Three-photon Rabi model with a Kerr term: can a converged truncation be trusted?

A doublet (σz = ±1, σ₊ = σ₋† = |↑⟩⟨↓|) couples to an untruncated oscillator a. In units of a's quantum,
H = a†a + σz + 0.0012a†²a² + 0.04(a³ + a†³)(σ₊ + σ₋).
Among the states that H connects to |2,↓⟩ (two quanta), the lowest level seems to settle when a few are kept. Is that plateau the sector's ground energy?

Bounds are rounded outwards (lower ones down, upper ones up). Gaps and percentages come from the printed numbers.

a³σ₊ annihilates |2,↓⟩, and a†³σ₊ and a†³σ₋ alternately generate |2,↓⟩, |5,↑⟩, |8,↓⟩, |11,↑⟩, |14,↓⟩, …. In this chain d(n) = ⟨n|H|n⟩ and β(n) = ⟨n−1|H|n⟩², counting sites from 0.
|6j+2,↓⟩: d(2j) = (6j+2) − 1 + 0.0012(6j+2)(6j+1) = 0.0432j² + 6.0216j + 1.0024, β(2j) = 0.0016(6j+2)(6j+1)(6j).
|6j+5,↑⟩: d(2j+1) = (6j+5) + 1 + 0.0012(6j+5)(6j+4) = 0.0432j² + 6.0648j + 6.024, β(2j+1) = 0.0016(6j+5)(6j+4)(6j+3).
Thus d = 1.0024, 6.024, 7.0672, 12.132, 13.2184, 18.3264, 19.456, 24.6072, … and β = 0, 0.096, 0.5376, 1.584, 3.4944, 6.528, 10.944, 17.0016, ….

Cut after sites 1, 2, 3, 4, 6 and 8, the chain gives the upper bounds 0.98335482, 0.98301634, 0.98300810, 0.98300788, 0.98300787 and 0.98300787.

Further along, a flat wave of alternating sign has about this energy:
n | (d(n) + d(n+1))/2 | β(n+1) | β(n+2) | mean d minus both √β
2 | 9.5996 | 1.584 | 3.4944 | 6.47
4 | 15.7724 | 6.528 | 10.944 | 9.91
10 | 34.8092 | 62.832 | 80.9856 | 17.9
20 | 68.2652 | 419.328 | 481.1136 | 25.9
40 | 141.6572 | 3050.4 | 3277.2096 | 29.2
100 | 413.6732 | 44950.656 | 46294.6176 | −13.5
200 | 1039.8332 | 352557.216 | 357836.6976 | −152
400 | 2940.1532 | 2792538.336 | 2813464.8576 | −408
1000 | 13825.1132 | 43373025.696 | 43503101.3376 | 644

For any weight q > 0, a link can lower the energy by at most qψ(n)² + (β/q)ψ(n−1)², by a completed square. So H ≥ diag R, with R(n) = d(n) − q(n) − β(n+1)/q(n+1) and q(0) = 0. The weights q(2j) = 0.001(6j+2)(6j+1) and q(2j+1) = 0.001(6j+5)(6j+4) give, for n ≥ 1,
R(2j) = 0.0432j² + 6.0216j + 1.0024 − 0.001(6j+2)(6j+1) − 1.6(6j+3) = 0.0072j² − 3.5964j − 3.7996,
R(2j+1) = 0.0432j² + 6.0648j + 6.024 − 0.001(6j+5)(6j+4) − 1.6(6j+6) = 0.0072j² − 3.5892j − 3.596.
So the lowest energy is E ≥ R(500) = −452.8996.

Now keep up to 599 sites exact. Positive Schur pivots on those sites prove each lower bound. With S = d(0) − E ≈ 451:
last site kept | lower (pivots) | upper (chain cut there) | gap/S | time
74 | −453 (tail) | 1 | 1.0 | 20 ms
144 | −453 (tail) | −46 | 0.90 | 20 ms
241 | −453 (tail) | −182 | 0.60 | 30 ms
351 | −453 (tail) | −326 | 0.28 | 40 ms
470 | −452.9 (tail) | −426.7 | 0.058 | 60 ms
598 | −450.0152 | −450.0106 | 1.0e-5 | 70 ms
(tail): set by the least R further out.

So the plateau is misleading: E lies at least 450.99 below 0.98300787. The last trial state peaks on site 517, |1553,↑⟩, with ⟨a†a⟩ ≈ 1550 and ⟨σz⟩ ≈ −2e-4, where the chain cut after site 8 has ⟨a†a⟩ ≈ 2.01 and ⟨σz⟩ ≈ −0.992 (uncertified). The first bound is short by 0.64% of S.